Weighted cluster bounds for the Hubbard model on a chain with hexagons and five sites per cell at n = 1

Spin-½ electrons move on an infinite one-dimensional lattice with sites A, B, C, D and E in each cell. Each cell's bonds, with the far end's cell offset in brackets, are of two types:
  α: A–B, C–D(1)
  β: B–E, C–E, D–E, A–E(1)
Coordination numbers are 2 for A, B, C and D, and 4 for E.

  H = −Σ_bonds t T_ij + Σ_sites (U/2) q_i²,

with T_ij = Σ_σ (c†_iσ c_jσ + h.c.) and q_i = n_i − 1. Here t = 1 and U = 6. There is n = 1 electron per site, and e is the ground-state energy per site. How well do clusters of 2 to 8 sites, and stars, bound e from below?

Bounds are rounded outwards (lower ones down, upper ones up), and levels are rounded down unless marked “about”. Unless stated otherwise, gaps and percentages come from the printed numbers.

Single bonds. Sharing each site's terms equally among its bonds writes H as a sum of two-site operators h.
  α, 2 per cell (1 = A, 2 = B): h = −T_12 + 1.5(q_1² + q_2²). Its covalent and even ionic singlets form [[0, −2], [−2, 3]]. With N = 0 to 4 electrons the lowest levels are 3, 0.5, −1, 0.5 and 3.
  β, 4 per cell (1 = B, 2 = E): h = −T_12 + 1.5 q_1² + 0.75 q_2². Its covalent and even ionic singlets form [[0, −2], [−2, 2.25]]. The levels are 2.25, 1.125 − 0.125√73 ≥ 0.0569, 1.125 − 0.125√337 ≥ −1.1697, 1.125 − 0.125√73 ≥ 0.0569 and 2.25.
The minima add, so e ≥ [2 × (−1) + 4 × (−1.1697)]/5 ≥ −1.3358.

Stars. Give each site its own terms and half of each of its bonds. Its neighbours then enter through a single orbital 2, with hopping ½√(Σt²).
  A, B, C and D: Σt² = 2 × 1², so h = −√0.5 T_12 + 3 q_1², with lowest levels 3, 1.5 − 0.5√11 ≥ −0.1584, 1.5 − 0.5√17 ≥ −0.5616, 1.5 − 0.5√11 ≥ −0.1584 and 3 for N = 0 to 4.
  E: Σt² = 4 × 1², so h = −T_12 + 3 q_1², with lowest levels 3, 1.5 − 0.5√13 ≥ −0.3028, −1, 1.5 − 0.5√13 ≥ −0.3028 and 3 for N = 0 to 4.
So e ≥ [4 × (−0.5616) − 1.0000]/5 ≥ −0.6493.

Upper bounds come from trial states. Uncorrelated sites, filled at random so as to minimize just the on-site terms, have energy 0. A Hartree–Fock state in a doubled cell (local spins up to 0.45, hardly any net spin) gives e ≤ −0.3824. Matrix-product states of bond dimension 16, 40 and 100 give e ≤ −0.4646, −0.4751 and −0.4762. A gap is the distance from a lower bound to −0.4762, relative to the energy 0.4762 gained over the uncorrelated sites.

Anderson's clusters. Averaging a ground state over the lattice's symmetries keeps its energy and gives equivalent terms equal means. The equivalent sites are A ~ B ~ C ~ D. So if a cluster operator h has the same total coefficient, for each type of term, as one cell of H, then 5e = ⟨h⟩, which is at least the lowest level λ of h over all sectors of particle number and Sᶻ. Particle–hole symmetry makes a chemical potential unnecessary. A cluster's means refer to the lowest state of h, or to a mixture if there are several. The table gives the lower bound on e when each total is shared equally, and when the shares are optimized. Sites are named by position, so B1 is site B of cell 1.
row | sites | shape | bonds | largest sector | equal weights | optimized | gap | seconds
(a) | A0 B0 E0 | path | 1α 1β | 9 | −1.0103 | −0.8070 | 69% | <0.1
(b) | A0 B0 C0 E0 | path | 1α 2β | 36 | −0.8229 | −0.7056 | 48% | <0.1
(c) | A0 B0 E0 E1 | path | 1α 2β | 36 | −0.7906 | −0.7906 | 66% | <0.1
(d) | A0 B0 C0 E0 D1 | path | 2α 2β | 100 | −0.7455 | −0.6418 | 35% | <0.1
(e) | A0 B0 C0 E0 D1 E1 | 6-ring | 2α 4β | 400 | −0.6254 | −0.6254 | 31% | <0.1
(f) | A0 B0 C0 D0 E0 D1 E1 | 6-ring, one dangling site | 2α 5β | 1225 | −0.6020 | −0.5536 | 16% | 0.7
(g) | A0 B0 C0 E0 B1 C1 D1 E1 | 6-ring, two dangling sites | 2α 6β | 4900 | −0.6017 | −0.5127 | 7.7% | 4
Optimized, (f) with 7 sites beats every equal-weight row.

Number the sites as listed, from 1. Row (a) has bonds α 12, β 23. Its optimized weights round to
  h = −2 T_12 − 4 T_23 − 0.08 q_1² + 12.08 q_2² + 3 q_3².
With 0, 1, 2, … electrons the lowest levels are about 15.00, 1.16, −4.034, −4.035, −4.034, 1.16, 15.00. The proved minimum gives e ≥ −4.0351/5 ≥ −0.8071. A separate certificate, not shown, has less rounded coefficients, and its own minimum over all particle numbers gives −0.8070.

Row (b) has bonds α 12, β 24 34. Its optimized weights round to
  h = −2 T_12 − 3.05 T_24 − 0.95 T_34 + 0.87 q_1² + 10.48 q_2² + 0.65 q_3² + 3 q_4².
The levels are about 15.00, 3.10, −1.68, −2.78, −3.528, −2.78, −1.68, 3.10, 15.00. The proved minimum gives e ≥ −3.5277/5 ≥ −0.7056.

Row (d) has bonds α 12 35, β 24 34. Its optimized weights round to
  h = −2(T_12 + T_35)/2 − 4(T_24 + T_34)/2 + 0.27(q_1² + q_5²)/2 + 11.73(q_2² + q_3²)/2 + 3 q_4².
The levels are about 15.00, 7.30, 0.73, −2.43, −3.09, −3.209, −3.09, −2.43, 0.73, 7.30, 15.00. The proved minimum gives e ≥ −3.2089/5 ≥ −0.6418.

Row (g) has bonds α 12 37, β 18 24 34 58 68 78. In its certificate, h is the sum over rows of the coefficient times the average of the operators.
operators | equal share | mean at equal shares (uncertified) | optimized coefficient, rounded
T_ij on β bonds, total −4:
  T_18, T_78 | 1/3 | 0.60 | −2.28
  T_24, T_34 | 1/3 | 0.72 | −0.71
  T_58, T_68 | 1/3 | 0.77 | −1.01
q_i² on A, B, C and D, total 12:
  q_1², q_7² | 1/3 | 0.18 | 7.39
  q_2², q_3² | 1/3 | 0.19 | 4.32
  q_5², q_6² | 1/3 | 0.07 | 0.29
q_i² on E, total 3:
  q_4² | 1/2 | 0.13 | −0.07
  q_8² | 1/2 | 0.21 | 3.07
The terms that leave no choice add −2(T_12 + T_37)/2.
The levels are about 15.00, 9.74, 5.23, 2.09, −0.25, −2.00, −2.45, −2.549, −2.563, −2.549, −2.45, −2.00, −0.25, 2.09, 5.23, 9.74, 15.00. The proved minimum gives e ≥ −2.5634/5 ≥ −0.5127. Equal weights let ⟨T_58⟩ exceed ⟨T_18⟩ by 0.17, and the optimum brings both to about 0.70.

Reweighting (g) gains 0.0890, or 71% of its gap at equal weights. By the unrounded bounds of separate runs, reweighting only q_i² gives 66% of that gain and only T_ij gives 3%.

The gap 0.0365 of (g) splits among the terms of H by the difference of their uncertified means:
term | coefficient per site | mean in the bound | in the best trial state | part of the gap
T_ij on α bonds | −0.4 | 0.9977 | 0.9234 | 0.030
T_ij on β bonds | −0.8 | 0.6995 | 0.6361 | 0.051
q_i² on A, B, C and D | 2.4 | 0.1368 | 0.1222 | −0.035
q_i² on E | 0.6 | 0.1962 | 0.1811 | −0.009

Result: −0.5127 ≤ e ≤ −0.4762, a gap of 7.7%. The lower bound comes from row (g), as worked above. The best mean-field energy found, −0.3824, is too high by 0.0938 to 0.1303.